A sum of squares for the XY model on a ring of seven sites

Each site has a spin ½ with Pauli matrices X, Y, Z, and a string is a product of these. Enclose the lowest eigenvalue E₀ of
  (a) H = −X₁X₂ − X₁X₇ − X₂X₃ − X₃X₄ − X₄X₅ − X₅X₆ − X₆X₇ − Y₁Y₂ − Y₁Y₇ − Y₂Y₃ − Y₃Y₄ − Y₄Y₅ − Y₅Y₆ − Y₆Y₇
  (b) H = −X₁X₂ − X₁X₇ − X₂X₃ − X₃X₄ − X₄X₅ − X₅X₆ − X₆X₇ − 2Y₁Y₂ − 2Y₁Y₇ − 2Y₂Y₃ − 2Y₃Y₄ − 2Y₄Y₅ − 2Y₅Y₆ − 2Y₆Y₇

Bounds are rounded outwards (lower ones down, upper ones up). Unless stated otherwise, percentages come from the rounded numbers as printed.

(a) Giving each term its own lowest eigenvalue, E₀ ≥ −14. The aim is to write the energy as a constant plus squares A†A, whose means cannot be negative. H is unchanged by the site permutations (1 2 3 4 5 6 7) and (1 2)(3 7)(4 6). Average the ground state over the group that these generate, and write ≃ between operators that then have equal means. Then H ≃ −7X₁X₂ − 7Y₁Y₂. In A†A, two strings with real coefficients leave a cross term only if they commute, and a relative factor i reverses that. Take
  A₁ = 9 − X₃X₄ − 5X₅X₆ − 4Y₄Y₅ − 3Y₆Y₇ + 2iY₁Z₂X₃ − 2iZ₁Y₂X₇
    A₁†A₁ = 140 − 18X₃X₄ − 90X₅X₆ − 72Y₄Y₅ − 54Y₆Y₇ + 10X₃X₄X₅X₆ + 6X₃X₄Y₆Y₇ + 24Y₄Y₅Y₆Y₇ + 12Z₁Y₂Y₆Z₇ − 8X₁X₂X₃X₇ ≃ 140 − 108X₁X₂ − 126Y₁Y₂ + 2X₁X₂X₃X₄ + 6Y₁Y₂X₄X₅ + 24Y₁Y₂Y₃Y₄ + 12Y₁Z₂Z₃Y₄
  A₂ = X₂X₃ + 2Y₁Y₂ − 3Y₆Y₇ + 2iY₄Z₅X₆ − 3iX₅Z₆Y₇
    A₂†A₂ = 27 − 6X₂X₃Y₆Y₇ − 12Y₁Y₂Y₆Y₇ − 12Y₄Z₅Z₆Y₇ − 18X₅X₆ − 12Y₄Y₅Y₆Y₇ ≃ 27 − 6Y₁Y₂X₄X₅ − 24Y₁Y₂Y₃Y₄ − 12Y₁Z₂Z₃Y₄ − 18X₁X₂
Let W = A₁†A₁ + A₂†A₂, and compare it with the energy term by term:
operator | coefficient in W | in 18H
X₁X₂ | −108 − 18 = −126 | −126
Y₁Y₂ | −126 | −126
X₁X₂X₃X₄ | 2 | 0
Y₁Y₂X₄X₅ | 6 − 6 = 0 | 0
Y₁Y₂Y₃Y₄ | 24 − 24 = 0 | 0
Y₁Z₂Z₃Y₄ | 12 − 12 = 0 | 0
1 | 140 + 27 = 167 | 0
So 18H ≃ W − 167 − 2X₁X₂X₃X₄. As ⟨W⟩ ≥ 0 and no string's mean exceeds 1 in size, E₀ ≥ (−167 − 2)/18 = −169/18 ≥ −9.3889.

For an upper bound, start from the uniform mixture with X₁X₂ = X₃X₄ = X₄X₅ = X₅X₆ = X₁X₇ = X₆X₇ = 1. With c = cos θ and s = sin θ, U = exp(iθG/2) has U†PU = cP + i·sPG if P anticommutes with G. Apply U in turn for
  G = X₅Z₆Y₇, c₁ = 15/17, s₁ = −8/17
  G = X₃Z₄Y₅, c₂ = 15/17, s₂ = −8/17
  G = X₁Z₂Y₃, c₃ = 15/17, s₃ = −8/17
  G = Y₁X₆Z₇, c₄ = 15/17, s₄ = −8/17
Only products of the fixed strings have nonzero means in the starting state, so ⟨X₁X₂⟩ = c₃c₄ = 225/289, ⟨X₁X₇⟩ = c₁ = 15/17, ⟨X₂X₃⟩ = ⟨X₄X₅⟩ = 1, ⟨X₃X₄⟩ = c₂c₃ = 225/289, ⟨X₅X₆⟩ = c₁c₂ = 225/289, ⟨X₆X₇⟩ = c₄ = 15/17, ⟨Y₁Y₂⟩ = ⟨Y₃Y₄⟩ = ⟨Y₅Y₆⟩ = 0, ⟨Y₁Y₇⟩ = −s₄ = 8/17, ⟨Y₂Y₃⟩ = −s₃ = 8/17, ⟨Y₄Y₅⟩ = −s₂ = 8/17, ⟨Y₆Y₇⟩ = −s₁ = 8/17. This gives ⟨H⟩ = −225/289 − 15/17 − 1 − 225/289 − 1 − 225/289 − 15/17 − 8/17 − 8/17 − 8/17 − 8/17 = −2307/289 ≤ −7.9826.

Hence −9.3889 ≤ E₀ ≤ −7.9826, a gap of 18% of the trial energy's depth below the spectrum's mean (at 0). Numerically (uncertified) E₀ ≈ −8.9879, so the upper bound has 71% of the slack. Of the unrounded lower bound's slack in the ground state, in shares rounded to add up, the squares in turn hold 52%, 36%, and the leftover terms 12%.

(b) Term by term, E₀ ≥ −21. Average as before. Then H ≃ −7X₁X₂ − 14Y₁Y₂. Take
  A₁ = X₂X₃ + 2Y₁Y₂ − 2Y₆Y₇ + 2iX₁Z₂Y₃ − 2iY₂Z₃X₄ + iX₃Z₄Y₅ − 2iZ₁X₂Y₇
    A₁†A₁ = 22 − 4X₂X₃Y₆Y₇ − 8Y₁Y₂Y₆Y₇ − 8X₁X₂X₃X₄ − 8Y₁Y₂Y₃Y₇ − 4Y₂Y₃Y₄Y₅ − 4Z₁X₂X₃Z₄Y₅Y₇ ≃ 22 − 4Y₁Y₂X₄X₅ − 20Y₁Y₂Y₃Y₄ − 8X₁X₂X₃X₄ − 4Y₁Z₂X₃X₄Z₅Y₆
  A₂ = 8 − X₄X₅ − 2X₆X₇ − Y₁Y₇ − 7Y₅Y₆ − iY₁Z₂X₃ + 2iX₂Z₃Y₄ − iX₄Z₅Y₆
    A₂†A₂ = 125 − 30X₄X₅ − 32X₆X₇ − 16Y₁Y₇ − 110Y₅Y₆ + 4X₄X₅X₆X₇ + 2Y₁X₄X₅Y₇ + 4X₂Z₃Z₄X₅ − 4X₄Z₅Z₆X₇ + 14Y₁Y₅Y₆Y₇ − 4Y₁Y₂Y₃Y₄ + 2Y₁Z₂X₃X₄Z₅Y₆ ≃ 125 − 62X₁X₂ − 126Y₁Y₂ + 4X₁X₂X₃X₄ + 2Y₁Y₂X₄X₅ + 10Y₁Y₂Y₃Y₄ + 2Y₁Z₂X₃X₄Z₅Y₆
Let W = A₁†A₁ + 2A₂†A₂:
operator | in W | in 18H
X₁X₂ | 2·(−62) = −124 | −126
Y₁Y₂ | 2·(−126) = −252 | −252
Y₁Y₂X₄X₅ | −4 + 2·2 = 0 | 0
Y₁Y₂Y₃Y₄ | −20 + 2·10 = 0 | 0
X₁X₂X₃X₄ | −8 + 2·4 = 0 | 0
Y₁Z₂X₃X₄Z₅Y₆ | −4 + 2·2 = 0 | 0
1 | 22 + 2·125 = 272 | 0
So 18H ≃ W − 272 − 2X₁X₂. Thus E₀ ≥ (−272 − 2)/18 = −137/9 ≥ −15.2223.

For an upper bound, take these blocks side by side (unnormalized, with Z = 1 on ↑):
  3i|↑↑↑⟩ + 4|↑↑↓⟩ + 4|↑↓↑⟩ − 5i|↑↓↓⟩ + 5|↓↑↑⟩ − 4i|↓↑↓⟩ − 4i|↓↓↑⟩ − 3|↓↓↓⟩ on sites 1, 2 and 7, with ⟨X₂⟩ = ⟨X₇⟩ = 0, ⟨Y₂⟩ = ⟨Y₇⟩ = −32/33, ⟨X₁X₂⟩ = ⟨X₁X₇⟩ = 8/33, ⟨Y₁Y₂⟩ = ⟨Y₁Y₇⟩ = 32/33
  3i|↑↑⟩ + 4|↑↓⟩ + 4|↓↑⟩ − 3i|↓↓⟩ on sites 3 and 4, with ⟨X₃⟩ = ⟨X₄⟩ = 0, ⟨Y₃⟩ = ⟨Y₄⟩ = −24/25, ⟨X₃X₄⟩ = 7/25, ⟨Y₃Y₄⟩ = 1
  3i|↑↑⟩ + 4|↑↓⟩ + 4|↓↑⟩ − 3i|↓↓⟩ on sites 5 and 6, with ⟨X₅⟩ = ⟨X₆⟩ = 0, ⟨Y₅⟩ = ⟨Y₆⟩ = −24/25, ⟨X₅X₆⟩ = 7/25, ⟨Y₅Y₆⟩ = 1
A term's mean is the product of its parts' means in the blocks. This gives ⟨H⟩ = −8/33 − 8/33 − 7/25 − 7/25 − 2·(32/33) − 2·(32/33) − 2·(−32/33)·(−24/25) − 2 − 2·(−24/25)·(−24/25) − 2 − 2·(−24/25)·(−32/33) ≤ −14.4904.

Hence −15.2223 ≤ E₀ ≤ −14.4904, a gap of 5.1% of the trial energy's depth below the spectrum's mean (at 0). Numerically E₀ ≈ −14.8928, so the upper bound has 55% of the slack. The squares hold 29%, 46%, and the leftover terms 25%.